A one-dimensional cluster A₂BC with contact forces

The real line holds two bosons A of mass 1, one particle B of mass 1 and one particle C of mass 5. H = Σpᵢ²/2mᵢ + Σgᵢⱼδ(xᵢ − xⱼ) over six pairs (ħ = 1), where g(AA) = −1, g(AB) = 0, g(AC) = −3 and g(BC) = −1. Is A₂BC stable, and where is the bottom E of its spectrum?

Decimal bounds, including those on the margin of stability, are rounded outwards (lower ones down, upper ones up). Percentages come from the printed bounds.

A pair of reduced mass μ has the cusp exp(−κ|x|), with κ = −μg: κ(AA) = 1 × 1/2 = 1/2, κ(AB) = 0 × 1/2 = 0, κ(AC) = 3 × 5/6 = 5/2 and κ(BC) = 1 × 5/6 = 5/6. So A₂ is bound at −½ × 1/2 × 1 = −1/4, AC is bound at −½ × 5/2 × 3 = −15/4 and BC is bound at −½ × 5/6 × 1 = −5/12.

Hall–Post: the internal kinetic energy is the sum of the pairs' relative ones with weights (mᵢ + mⱼ)/8, and each weight divides that pair's energy. That gives E ≥ −(1/4)/(1/4) − 2 × (15/4)/(3/4) − (5/12)/(3/4) = −104/9 ≥ −11.5556.

Barta: E is at least the least Hψ/ψ of any positive ψ. The product ψ of the six cusps cancels every δ, and decays in each gap at the rate a = Σκ of the pairs spanning it. With vᵢ = −∂ᵢ ln ψ/mᵢ, the six orderings up to reflection have
ordering | a | v | Hψ/ψ = −Σ½mv² | probability
AABC | 3, 5, 35/6 | −3, −2, −5/6, 7/6 | −9/2 − 2 − 25/72 − 245/72 = −41/4 | 3/77
AACB | 3, 5, 5/6 | −3, −2, 5/6, 5/6 | −9/2 − 2 − 125/72 − 25/72 = −103/12 | 3/11
ABAC | 3, 23/6, 35/6 | −3, −5/6, −2, 7/6 | −9/2 − 25/72 − 2 − 245/72 = −41/4 | 90/1771
ABCA | 3, 23/6, 3 | −3, −5/6, 1/6, 3 | −9/2 − 25/72 − 5/72 − 9/2 = −113/12 | 25/253
ACAB | 3, 23/6, 5/6 | −3, −1/6, 3, 5/6 | −9/2 − 5/72 − 9/2 − 25/72 = −113/12 | 90/253
BAAC | 5/6, 23/6, 35/6 | −5/6, −3, −2, 7/6 | −25/72 − 9/2 − 2 − 245/72 = −41/4 | 324/1771
The least value, in AABC, ABAC and BAAC, proves E ≥ −41/4 = −10.2500. The probabilities go as 1/Πa, and averaging gives E ≤ −113/12 ≤ −9.4166.

The v need not be a gradient. Squaring ∂ᵢ + mᵢvᵢ proves E ≥ −max Σ½mv² whenever the separation speeds of two neighbours, before and after their exchange, add up to at least −2g: 2 for AA, 0 for AB, 6 for AC and 2 for BC. The optimum rounds to this, with v reversed and negated in mirror images.
ordering | v | Σ½mv²
AABC | −2.9, −1.9, −0.78, 1.12 | 9.4502
AACB | −3.12, −2.12, 0.86, 0.96 | 9.4242
ABAC | −2.87, −0.81, −1.93, 1.12 | 9.44495
ABCA | −2.91, −0.86, 0.14, 3.09 | 9.4269
ACAB | −3.12, −0.13, 2.89, 0.84 | 9.4383
BAAC | −0.83, −2.89, −1.89, 1.12 | 9.44255
In ACAB, for instance, AC has 2.99 + 3.01 = 6 with CAAB, CA has 3.02 + 2.98 = 6 with AACB and AB has −2.05 + 2.05 = 0 with ACBA. Hence E ≥ −9.4502.

For an upper bound, let the rate in a gap depend freely on the two groups that it separates: a = 3.1 for A–ABC, 0.88 for B–A₂C, 5.7 for C–A₂B, 5.1 for A₂–BC and 3.8 for AB–AC.
ordering | probability | v | Σ½mv² | contacts Σga
AABC | 0.0405 | −3.1, −2, −0.6, 1.14 | 10.23 | −3.1 − 5.7 = −8.8
AACB | 0.2622 | −3.1, −2, 0.844, 0.88 | 8.973 | −3.1 − 15.3 − 0.88 = −19.28
ABAC | 0.0543 | −3.1, −0.7, −1.9, 1.14 | 10.10 | −17.1
ABCA | 0.0999 | −3.1, −0.7, 0.14, 3.1 | 9.904 | −3.8 − 9.3 = −13.1
ACAB | 0.3518 | −3.1, −0.14, 2.92, 0.88 | 9.504 | −9.3 − 11.4 = −20.7
BAAC | 0.1913 | −0.88, −2.92, −1.9, 1.14 | 9.704 | −3.8 − 17.1 = −20.9
The unrounded entries give E ≤ −9.4244, and sums of 3, 8 and 24 such functions, with identical particles told apart and then symmetrized, give −9.4282, −9.4301 and −9.4304 (0.57 s).

Against E ≤ −9.4304, relative gaps are 23% for Hall–Post, 8.7% for Barta and 0.052% for the unrounded v, whose bound is −9.4353 (9 ms). Uncertified, the optimum's multipliers (and the trial state) give probability 0.352 (0.351) to ACAB, 0.251 (0.256) to AACB and 0.196 (0.193) to BAAC, the trial state's three likeliest orderings, while ⟨δ⟩ is 1.64 (1.64) for AA, 0.67 (0.68) for AB, 2.73 (2.73) for AC and 0.87 (0.86) for BC.

The same bound on the fragments gives thresholds of −9 for B + A₂C, at least −4.1774 for A + ABC, −15/4 for AB + AC, −2/3 for A₂ + BC and at least −0.2501 for C + A₂B. So A₂BC is stable, by at least 0.4304 and at most 0.4353, against B + A₂C.